The third P° level of four bosons on a centre of charge 10, by projecting the repulsion

Four identical spinless bosons of unit mass and charge −1 move around a fixed charge Z = 10. In the continuum and in atomic units, H = Σᵢ(pᵢ²/2 − 10/rᵢ) + Σᵢ<ⱼ 1/rᵢⱼ. The sector P° has L = 1 and odd parity, with multiplets at E₁ ≤ E₂ ≤ …. Enclose E₃.

Bounds and ranges are rounded outwards (lower ends down, upper ends up), with the blocks' levels rounded down. The shares kept and each step's gap come from the printed numbers.

Without repulsion the orbitals lie at −50/n², and P° begins with 1s³2p at −162.5; 1s³3p at −155.556; 1s³4p at −153.125; 1s³5p at −152. So E₃ ≥ −153.125. As Z → ∞ the third level becomes 1s³4p. The hydrogenic Slater integrals of 1s³4p, in units of Z, are F⁰ = 5/8 for 1s²; F⁰ = 120149/1953125, G¹ = 270144/48828125 for 1s4p.

For a projector P on pair functions, Cauchy–Schwarz gives 1/r₁₂ ≥ P(P r₁₂ P)⁻¹P (Bazley). With a single function this replaces ⟨1/r₁₂⟩ by 1/⟨r₁₂⟩. At Z = 10 the six pairs of 1s³4p P° are:
pair | number | ⟨1/r₁₂⟩ | ⟨r₁₂⟩ | share kept
1s² S | 3 | F⁰ = 6.250 | 0.2188 | 73%
1s4p P° | 3 | F⁰ + G¹/3 = 0.6336 | 2.305 | 68%
Summed over pairs, that keeps 15.0 of a repulsion of 20.7.

Let P cover all pairs from 1s, 2p–4p, so that a boson outside this set feels no repulsion. Lower all omitted orbitals of each l to the first of them, written for instance ≥5p (Fox). This comparison Hamiltonian splits into blocks. The inner block, with all four in the set, has 21 states, starting at −142.715, −139.078 and −137.670. The others have infinitely degenerate levels. Here are the lowest few, one for each symmetry of the core, which is named by its largest component:
1s³ S + ≥5p: −136.200 − 50/25 ≥ −138.200
1s²2p P° + ≥2s: −103.821 − 50/4 ≥ −116.321
The first undercuts −137.670, so E₃ ≥ −138.200.

Next we add hydrogenic shells or compact orbitals r^(l+j) exp(−20r), j = 0, 1, …, whose one-boson levels are also replaced by lower bounds. Compact (1,1) means one s and one p in all. At each step E₃ lies above the lesser of the two block columns, and below full CI in the same orbitals, all verified in interval arithmetic. Gaps are relative to 19.567, the best CI energy's rise above −153.125, and times leave out the integrals and the other moves.
step | added | states | inner block's third level | lowest other block | CI | gap | seconds | other moves tried, and their gaps
1 | 1s, 2p–4p | 21 | −137.670 | S + ≥5p at −138.200 | −130.917 | 37% | 0.2 | –
2 | compact (1,1) | 96 | −135.017 | S + ≥5p at −135.530 | −131.316 | 22% | 0.05 | 5p: 26%
3 | 5p | 170 | −135.129 | S + ≥6p at −134.918 | −133.035 | 11% | 0.08 | compact (2,2,1): 15%
4 | compact (2,2,1) | 774 | −134.296 | S + ≥6p at −134.098 | −133.382 | 4.7% | 0.3 | 6p: 11%
5 | compact (3,3,2,1) | 2766 | −134.028 | S + ≥6p at −133.846 | −133.504 | 2.7% | 0.8 | 6p: 4.6%; 3d: 4.7%
6 | compact (5,4,3,2) | 8446 | −133.914 | S + ≥6p at −133.744 | −133.545 | 1.9% | 1.2 | 6p: 2.6%; 3d: 2.7%
7 | compact (7,6,5,4,3) | 56662 | −133.803 | S + ≥6p at −133.650 | −133.558 | 1.3% | 10 | 6p: 1.8%; 3d: 1.9%
Step 3 moves the limiting block's ≥5p to ≥6p, worth 50(1/25 − 1/36) = 0.611, and the bound, now set by the inner block, gains 0.401. Thus −133.803 ≤ E₃ ≤ −133.558, from step 7.

These diagnostics are uncertified, and use unrounded values. The last CI state's repulsion of 18.4 comes mainly from the pair symmetries below. The fourth column is the share that the projection misses in each step's own CI state. The last is how far the third inner level, whichever state that then is, falls if this symmetry's repulsion is dropped.
symmetry | pairs | repulsion | missed at steps 1–7 | fall
S | 3.00 | 17.1 | 26%, 6.5%, 6.5%, 3.1%, 2.2%, 1.7%, 1.2% | 17.7
P° | 3.00 | 1.26 | 37%, 23%, 3.9%, 2.1%, 1.3%, 0.98%, 0.67% | 1.59
In all 0.22 is missed, 96% of it in S pairs, against a last gap of 0.245. Traces aside, the CI state (in brackets, the inner block's) has 2.999 (2.999) s and 1.001 (1.001) p bosons, and in unscreened orbitals it includes 60% (48%) 1s³5p, 29% (38%) 1s³4p, 8.1% (9.0%) 1s³3p and 1.6% (1.7%) 1s³2p.

The P° continuum starts at the lowest S level of three bosons, which a separate calculation puts in [−132.06, −132.05]. So E₃ is bound by 1.49 to 1.76. Step 7's other eigenvalues put E₁ in [−138.308, −138.050] and E₂ in [−134.980, −134.726]. With the inner block's next level in place of its third, the best step gives only E₄ ≥ −133.650, which proves no gap above E₃.

Beyond first order, Δ = E₃ + (49/32)Z² − 2.06508Z lies in [−1.329, −1.083]. Projection and CI at other charges give:
Z = 6 (1s, 2p–7p + 25 compact): E₃ in [−43.939, −43.827], Δ in [−1.205, −1.092]
Z = 18 (1s, 2p–5p + 25 compact): E₃ in [−460.587, −459.952], Δ in [−1.634, −0.998]